Where Temple's bound loses for ¹A₁, ³B₂ and ¹B₂ in two electrons on charges 3/2, 1 and 3/2 (isosceles triangle with apex angle 120°, R = 2.5 bohr)

Two electrons move in the continuum around fixed point charges: X(1) and X(3) are each a distance R from X(2), at an angle of 120°, where R = 2.5. In atomic units Ĥ = h₁ + h₂ + 1/r₁₂, with h = −∇²/2 − (3/2)/r_X(1) − 1/r_X(2) − (3/2)/r_X(3). Energies omit the Coulomb energy among the centres, 2·(3/2)/2.5 + (9/4)/4.33 ≈ 1.720. The point group is C2v, with X(1) at (0, 2.17, −0.31), X(2) at (0, 0, 0.94) and X(3) at (0, −2.17, −0.31). In each of the sectors ¹A₁ (totally symmetric), ³B₂ (transforming like y) and ¹B₂, the levels are E₀ ≤ E₁ ≤ …, with each multiplet counted once. How is a trial function's residual spread over kinetic energy, and what does weighting it gain?

Bounds are rounded outwards (lower ones and ρ down, upper ones up), and gaps and percentages come from the printed numbers. Gaps, w and w·m are rounded up, and shares of ‖r‖² down.

Certified lower bounds on the levels of h include −1.9627 (1a₁), −1.8679 (1b₂), −1.4881 (2a₁) and −1.0335 (3a₁). Their sums bound the levels of Ĥ, as the repulsion is positive. Bazley's projection, 1/r₁₂ ≥ (Q r₁₂ Q)⁻¹ with Q spanned by the pairs of 41 orbitals, restores part of it:

sector | some low configurations without repulsion | Bazley's E₀ ≥ | Bazley's E₁ ≥
¹A₁ | (1a₁)² −3.9254, (1b₂)² −3.7358, 1a₁ 2a₁ −3.4508 | −3.5783 | −3.1829
³B₂ | 1a₁ 1b₂ −3.8306, 1b₂ 2a₁ −3.3560, 1b₂ 3a₁ −2.9014 | −3.5641 | −3.0023
¹B₂ | 1a₁ 1b₂ −3.8306, 1b₂ 2a₁ −3.3560, 1b₂ 3a₁ −2.9014 | −3.2028 | −2.8218

For a normalized ψ of K symmetrized correlated Gaussians, λ = ⟨Ĥ⟩ is an upper bound and r = (Ĥ − λ)ψ is the residual. If λ < ρ ≤ E₁, then (Ĥ − E₀)(Ĥ − ρ) ≥ 0, which gives Temple's E₀ ≥ λ − ‖r‖²/(ρ − λ). Even with half its kinetic energy, h is certified to stay above −3.6. So with T the electrons' kinetic energy and any s > 0, Ĥ + c ≥ (T + s)/2 for c = 7.2 + s/2. Dividing the product by Ĥ + c discounts the residual's short wavelengths, and gives the weighted bound E₀ ≥ λ − μ(ρ + c)/(ρ − λ) for a certified μ ≥ 2⟨r|(T + s)⁻¹|r⟩. Both norms are rounded up far enough to cover the rounding of λ.

Both norms come from m(t) = ⟨r|exp(−tT)|r⟩, in which kinetic energies above about 1/t are damped: ‖r‖² = m(0), and μ must be at least 2∫exp(−st)m(t)dt over t > 0. That integrand is convex, so trapezoids overestimate it, and any μ ≥ Σ w·m will do. The weight w is exp(−st) times the lengths of the intervals beside t, with 2/s for the unbounded one. Each sector's first table has m for several bases, and that sum for the largest, all rounded up. Its second compares some smaller bases' gaps with their error, estimated by the height δ of their λ above the best one.

¹A₁ has ρ = −3.183, s = 2 and c = 8.2:

t | m, K = 16 | m, K = 64 | m, K = 256 | w | w·m
0 | 0.590 | 0.114 | 0.0239 | 5.00×10⁻⁶ | 1.20×10⁻⁷
5×10⁻⁶ | not computed | not computed | 0.000876 | 2.00×10⁻⁵ | 1.76×10⁻⁸
2×10⁻⁵ | not computed | 0.0215 | 0.000334 | 9.50×10⁻⁵ | 3.18×10⁻⁸
0.0001 | not computed | 0.00781 | 0.000108 | 0.000480 | 5.19×10⁻⁸
0.0005 | 0.136 | 0.00245 | 3.93×10⁻⁵ | 0.00190 | 7.47×10⁻⁸
0.002 | 0.0612 | 0.000835 | 1.56×10⁻⁵ | 0.00947 | 1.48×10⁻⁷
0.01 | 0.0192 | 0.000271 | 4.37×10⁻⁶ | 0.0471 | 2.06×10⁻⁷
0.05 | 0.00477 | 7.70×10⁻⁵ | 8.89×10⁻⁷ | 0.172 | 1.53×10⁻⁷
0.2 | 0.00117 | 1.80×10⁻⁵ | 1.46×10⁻⁷ | 0.637 | 9.31×10⁻⁸
1 | 0.000122 | 1.34×10⁻⁶ | 1.09×10⁻⁸ | 0.244 | 2.66×10⁻⁹

The sum is at most 8.99×10⁻⁷. With μ = 8.99×10⁻⁷ and λ = −3.5715778 the gap is 8.99×10⁻⁷·5.017/0.3885778 ≤ 0.0000117, against Temple's 0.0239/0.3885778 ≤ 0.0616. So E₀ ∈ [−3.5715895, −3.5715778].

K | λ | δ | ‖r‖² | μ | Temple gap/δ | weighted gap/δ
2 | −3.493 | 0.0786 | 2.67 | 0.117 | 110 | 24
4 | −3.538 | 0.0336 | 1.76 | 0.0506 | 148 | 21
16 | −3.5698 | 0.00178 | 0.590 | 0.00363 | 857 | 26
32 | −3.57133 | 0.000248 | 0.323 | 0.000555 | 3354 | 29
64 | −3.571553 | 2.48×10⁻⁵ | 0.114 | 5.85×10⁻⁵ | 11830 | 30

³B₂ has ρ = −3.003, s = 2 and c = 8.2:

t | m, K = 16 | m, K = 64 | m, K = 256 | w | w·m
0 | 0.531 | 0.0801 | 0.0239 | 1.00×10⁻⁶ | 2.39×10⁻⁸
1×10⁻⁶ | not computed | not computed | 0.00249 | 5.00×10⁻⁶ | 1.25×10⁻⁸
5×10⁻⁶ | not computed | not computed | 0.000413 | 1.90×10⁻⁵ | 7.85×10⁻⁹
2×10⁻⁵ | not computed | 0.00842 | 0.000125 | 9.50×10⁻⁵ | 1.19×10⁻⁸
0.0001 | not computed | 0.00300 | 3.81×10⁻⁵ | 0.000480 | 1.83×10⁻⁸
0.0005 | 0.0789 | 0.000946 | 1.37×10⁻⁵ | 0.00190 | 2.61×10⁻⁸
0.002 | 0.0286 | 0.000364 | 6.02×10⁻⁶ | 0.00947 | 5.71×10⁻⁸
0.01 | 0.00829 | 0.000107 | 2.19×10⁻⁶ | 0.0471 | 1.04×10⁻⁷
0.05 | 0.00241 | 2.84×10⁻⁵ | 5.43×10⁻⁷ | 0.172 | 9.34×10⁻⁸
0.2 | 0.000823 | 6.31×10⁻⁶ | 1.09×10⁻⁷ | 0.637 | 6.95×10⁻⁸
1 | 7.58×10⁻⁵ | 5.08×10⁻⁷ | 8.27×10⁻⁹ | 0.244 | 2.02×10⁻⁹

The sum is at most 4.27×10⁻⁷. With μ = 4.27×10⁻⁷ and λ = −3.55820049 the gap is 4.27×10⁻⁷·5.197/0.55520049 ≤ 0.00000400, against Temple's 0.0239/0.55520049 ≤ 0.0431. So E₀ ∈ [−3.55820449, −3.55820049].

K | λ | δ | ‖r‖² | μ | Temple gap/δ | weighted gap/δ
2 | −3.490 | 0.0682 | 2.68 | 0.111 | 81 | 17
4 | −3.531 | 0.0272 | 1.79 | 0.0458 | 125 | 17
8 | −3.5526 | 0.00560 | 0.978 | 0.0107 | 318 | 18
16 | −3.5572 | 0.00100 | 0.531 | 0.00204 | 958 | 19
32 | −3.55808 | 0.000120 | 0.245 | 0.000266 | 3678 | 21

¹B₂ has ρ = −2.822, s = 2 and c = 8.2:

t | m, K = 16 | m, K = 64 | m, K = 256 | w | w·m
0 | 0.711 | 0.141 | 0.0238 | 5.00×10⁻⁶ | 1.19×10⁻⁷
5×10⁻⁶ | not computed | not computed | 0.00189 | 2.00×10⁻⁵ | 3.78×10⁻⁸
2×10⁻⁵ | not computed | not computed | 0.000694 | 9.50×10⁻⁵ | 6.60×10⁻⁸
0.0001 | not computed | 0.0210 | 0.000238 | 0.000480 | 1.15×10⁻⁷
0.0005 | 0.294 | 0.00651 | 8.36×10⁻⁵ | 0.00190 | 1.59×10⁻⁷
0.002 | 0.132 | 0.00229 | 3.32×10⁻⁵ | 0.00947 | 3.15×10⁻⁷
0.01 | 0.0415 | 0.000690 | 1.07×10⁻⁵ | 0.0471 | 5.04×10⁻⁷
0.05 | 0.0104 | 0.000187 | 2.56×10⁻⁶ | 0.172 | 4.41×10⁻⁷
0.2 | 0.00232 | 4.04×10⁻⁵ | 4.83×10⁻⁷ | 0.637 | 3.08×10⁻⁷
1 | 0.000235 | 2.99×10⁻⁶ | 2.94×10⁻⁸ | 0.244 | 7.18×10⁻⁹

The sum is at most 2.08×10⁻⁶. With μ = 2.08×10⁻⁶ and λ = −3.1802425 the gap is 2.08×10⁻⁶·5.378/0.3582425 ≤ 0.0000313, against Temple's 0.0238/0.3582425 ≤ 0.0665. So E₀ ∈ [−3.1802738, −3.1802425].

K | λ | δ | ‖r‖² | μ | Temple gap/δ | weighted gap/δ
1 | −2.922 | 0.258 | 1.98 | 0.340 | 77 | 71
2 | −3.057 | 0.123 | 1.88 | 0.160 | 65 | 30
4 | −3.132 | 0.0482 | 1.57 | 0.0739 | 105 | 27
8 | −3.163 | 0.0172 | 1.26 | 0.0309 | 215 | 28

At most 2.72 m(t) of ‖r‖² can lie at kinetic energies T < 1/t, so the rest lies higher. That share is shown for the largest basis, using a lower bound on its ‖r‖². The table also gives the factors by which the error and the two norms fall as K grows, and the enclosure's width relative to the ionization energy (the ion's ground energy, from a separate trial function, less this level's upper bound: −1.960 + 3.571 = 1.611 for ¹A₁, −1.960 + 3.558 = 1.598 for ³B₂, −1.960 + 3.180 = 1.220 for ¹B₂).

sector | share of ‖r‖² | K | δ falls by | μ by | ‖r‖² by | width | seconds for the largest basis
¹A₁ | 1 − 2.72·0.000876/0.0237 ≥ 89% at T > 200000 | 16 → 64 | 72 | 62 | 5.2 | 0.00073% | 79
³B₂ | 1 − 2.72·0.00249/0.0238 ≥ 71% at T > 1000000 | 8 → 32 | 47 | 40 | 4.0 | 0.00025% | 75
¹B₂ | 1 − 2.72·0.00189/0.0237 ≥ 78% at T > 200000 | 2 → 8 | 7.2 | 5.2 | 1.5 | 0.0026% | 74